Lattice gas on the Cairo pentagonal lattice, with V₁, V₂, V₅, ε_A and ε_B

The infinite Cairo pentagonal lattice has sites (0,0), (4,4) of type A and (1,−3), (−3,−1), (3,1), (−1,3) of type B, repeated with periods (8,0) and (0,8), with metric R² = x² + y². Each site has an occupation n = 0 or 1, and H = Σ V nᵢnⱼ, counting each pair once, with couplings labelled by symmetry class. A particle also costs ε_A on type A and ε_B on type B.

class | R² | example | pairs per site
1 | 8 | (5,−1) to (3,1), B–B | 1/3
2 | 10 | (0,0) to (3,1), A–B | 4/3
5 | 32 | (0,0) to (4,4), A–A | 2/3

Bound the least energy per site E₀ at each density θ from 0 to 1, for (V₁, V₂, V₅, ε_A, ε_B) = (12, 2, 11, 11, 0), (6, 5, 2, 0, 2), (12, 9, 1, 0, 11) and (6, 4, 1, 0, 6).

With spatial averages θ = ⟨n⟩ and P = ⟨nᵢnⱼ⟩, the energy per site is E = (1/3)V₁P₁ + (4/3)V₂P₂ + (2/3)V₅P₅ + (1/3)ε_A θ_A + (2/3)ε_B θ_B. An inequality that holds in every state of a small cluster can be averaged over all the cluster's symmetry images. That makes it a linear constraint on these moments in any configuration, periodic or not. Below, a, b, c, … are the values on a cluster's sites, in order, and brackets give the classes of their pairs. Coexisting domains of two structures attain the chord between their points (θ, E). Kanamori's method proves a chord to be E₀ by writing E minus the chord as a sum of nonnegative terms. Overall θ = (θ_A + 2θ_B)/3.

For (12, 2, 11, 11, 0), E = (11/3)θ_A + 4P₁ + (8/3)P₂ + (22/3)P₅. A search of periodic cells suggests these structures, with moments (θ_A, θ_B, P₁, P₂, P₅):
I: the empty lattice; (0, 0, 0, 0, 0); θ = 0, E = 0
II: particles only where x ≡ 3 mod 4 (6-site cell); (0, 1/2, 0, 0, 0); θ = 1/3, E = 0
III: particles only at (1,−3), (5,−1), (−5,1), (−1,3), (4,4), with periods (8,8), (8,−8) (12-site cell); (1/4, 1/2, 0, 0, 0); θ = 5/12, E = 11/12
IV: vacancies on type A and particles on type B; (0, 1, 1, 0, 0); θ = 2/3, E = 4
V: vacancies only where x ≡ 4 mod 8 (6-site cell); (1/2, 1, 1, 1/2, 0); θ = 5/6, E = 43/6
VI: the full lattice; (1, 1, 1, 1, 1); θ = 1, E = 53/3

Chord I–II is exact, as E = (11/3)θ_A + 4P₁ + (8/3)P₂ + (22/3)P₅ ≥ 0.
On the pair a (5,−1), b (3,1) [types BB; in class 1], L₁ = ⟨(1−a)(1−b)⟩ = 1 − 2θ_B + P₁ ≥ 0.
Chord II–III is exact, as E − (11θ − 11/3) = (11/3)L₁ + (1/3)P₁ + (8/3)P₂ + (22/3)P₅ ≥ 0.
On the triangle a (0,0), b (3,1), c (4,4) [types ABA; ab, bc in class 2; ac in 5], the integer N = a+b+c has ⟨N⟩ = 2θ_A + θ_B and ⟨N²⟩ = 2θ_A + θ_B + 4P₂ + 2P₅, so (N−1)(N−2) ≥ 0 gives L₂ = 1 − 2θ_A − θ_B + 2P₂ + P₅ ≥ 0.
Chord III–IV is exact, as E − ((37/3)θ − 38/9) = 4L₁ + (2/9)L₂ + (20/9)P₂ + (64/9)P₅ ≥ 0.
Chord IV–V is exact, as E − (19θ − 26/3) = 4L₁ + (4/3)L₂ + (10/3)(1 − θ_B) + 6P₅ ≥ 0.
On (0,0), (4,4) [types AA; in class 5], L₃ = ⟨(1−a)(1−b)⟩ = 1 − 2θ_A + P₅ ≥ 0.
On (0,0), (3,1) [types AB; in class 2], L₄ = ⟨(1−a)(1−b)⟩ = 1 − θ_A − θ_B + P₂ ≥ 0.
Chord V–VI is exact, as E − (63θ − 136/3) = 4L₁ + (22/3)L₃ + (8/3)L₄ + (94/3)(1 − θ_B) ≥ 0.

So at chemical potential μ the ground state has θ = 1/3 for 0 < μ < 11, θ = 5/12 for 11 < μ < 37/3, θ = 2/3 for 37/3 < μ < 19 and θ = 5/6 for 19 < μ < 63. A linear program at fixed θ also bounds E₀, starting from the range that the one-site moments leave each term alone (Fréchet's inequalities). At the θ of II, III, IV and V these already give E₀ ≥ 0, 11/12, 4 and 43/6, which they attain. The L add nothing there.

For (6, 5, 2, 0, 2), E = (4/3)θ_B + 2P₁ + (20/3)P₂ + (4/3)P₅. The candidates are:
I: θ = 0, E = 0
VII: particles only where x ≡ 0 mod 8 (6-site cell); (1/2, 0, 0, 0, 0); θ = 1/6, E = 0
III: θ = 5/12, E = 2/3
IV: θ = 2/3, E = 10/3
V: θ = 5/6, E = 20/3
VI: θ = 1, E = 34/3

Chord I–VII is exact, as E = (4/3)θ_B + 2P₁ + (20/3)P₂ + (4/3)P₅ ≥ 0.
Chord VII–III is exact, as E − ((8/3)θ − 4/9) = (4/9)L₂ + 2P₁ + (52/9)P₂ + (8/9)P₅ ≥ 0.
On a (4,4), b (0,0), c (−1,3), d (1,5) [types AABB; cd in 1; bc, da in 2; ab in 5], one of a = b, b ≠ c, c ≠ d, d ≠ a must fail. Their failure rates obey (2θ_A − 2P₅) + 2(1 − θ_A − θ_B + 2P₂) + (1 − 2θ_B + 2P₁) ≥ 1, or L₅ = 1 − 2θ_B + P₁ + 2P₂ − P₅ ≥ 0.
Chord III–IV is exact, as E − ((32/3)θ − 34/9) = (14/9)L₁ + (16/9)L₂ + (4/9)L₅ + (20/9)P₂ ≥ 0.
Chord IV–V is exact, as E − (20θ − 10) = 2L₁ + (4/3)L₂ + 4L₄ + (8/3)(1 − θ_B) ≥ 0.
Chord V–VI is exact, as E − (28θ − 50/3) = 2L₁ + (4/3)L₃ + (20/3)L₄ + (20/3)(1 − θ_B) ≥ 0.
So θ = 1/6 for 0 < μ < 8/3, θ = 5/12 for 8/3 < μ < 32/3, θ = 2/3 for 32/3 < μ < 20 and θ = 5/6 for 20 < μ < 28.

For (12, 9, 1, 0, 11), E = (22/3)θ_B + 4P₁ + 12P₂ + (2/3)P₅. The candidates are:
I: θ = 0, E = 0
VII: θ = 1/6, E = 0
VIII: particles on type A and vacancies on type B; (1, 0, 0, 0, 1); θ = 1/3, E = 2/3
IX: vacancies only at (1,−3), (5,−1), (−5,1), (−1,3), (4,4), with periods (8,8), (8,−8) (12-site cell); (3/4, 1/2, 0, 1/4, 1/2); θ = 7/12, E = 7
X: vacancies only where y ≡ 3 mod 4 (6-site cell); (1, 1/2, 0, 1/2, 1); θ = 2/3, E = 31/3
VI: θ = 1, E = 24

Chord I–VII is exact, as E = (22/3)θ_B + 4P₁ + 12P₂ + (2/3)P₅ ≥ 0.
Chord VII–VIII is exact, as E − (4θ − 2/3) = (2/3)L₃ + (14/3)θ_B + 4P₁ + 12P₂ ≥ 0.
Chord VIII–IX is exact, as E − ((76/3)θ − 70/9) = (22/9)L₂ + (16/9)L₃ + (32/9)L₅ + (4/9)P₁ ≥ 0.
Chord IX–X is exact, as E − (40θ − 49/3) = (11/3)L₁ + (2/3)L₃ + 12L₄ + (1/3)P₁ ≥ 0.
Chord X–VI is exact, as E − (41θ − 17) = 4L₁ + (2/3)L₃ + 12L₄ + (1/3)(1 − θ_A) ≥ 0.
So θ = 1/6 for 0 < μ < 4, θ = 1/3 for 4 < μ < 76/3, θ = 7/12 for 76/3 < μ < 40 and θ = 2/3 for 40 < μ < 41.

For (6, 4, 1, 0, 6), E = 4θ_B + 2P₁ + (16/3)P₂ + (2/3)P₅. The candidates are:
I: θ = 0, E = 0
VII: θ = 1/6, E = 0
VIII: θ = 1/3, E = 2/3
IX: θ = 7/12, E = 11/3
VI: θ = 1, E = 12

Chord I–VII is exact, as E = 4θ_B + 2P₁ + (16/3)P₂ + (2/3)P₅ ≥ 0.
Chord VII–VIII is exact, as E − (4θ − 2/3) = (2/3)L₃ + (4/3)θ_B + 2P₁ + (16/3)P₂ ≥ 0.
Chord VIII–IX is exact, as E − (12θ − 10/3) = (4/3)L₂ + (2/3)L₃ + (4/3)L₅ + (2/3)P₁ ≥ 0.
Chord IX–VI is exact, as E − (20θ − 8) = 2L₁ + (2/3)L₃ + (16/3)L₄ ≥ 0.
So θ = 1/6 for 0 < μ < 4, θ = 1/3 for 4 < μ < 12 and θ = 7/12 for 12 < μ < 20.

The searches whose results were kept took 0.3 s.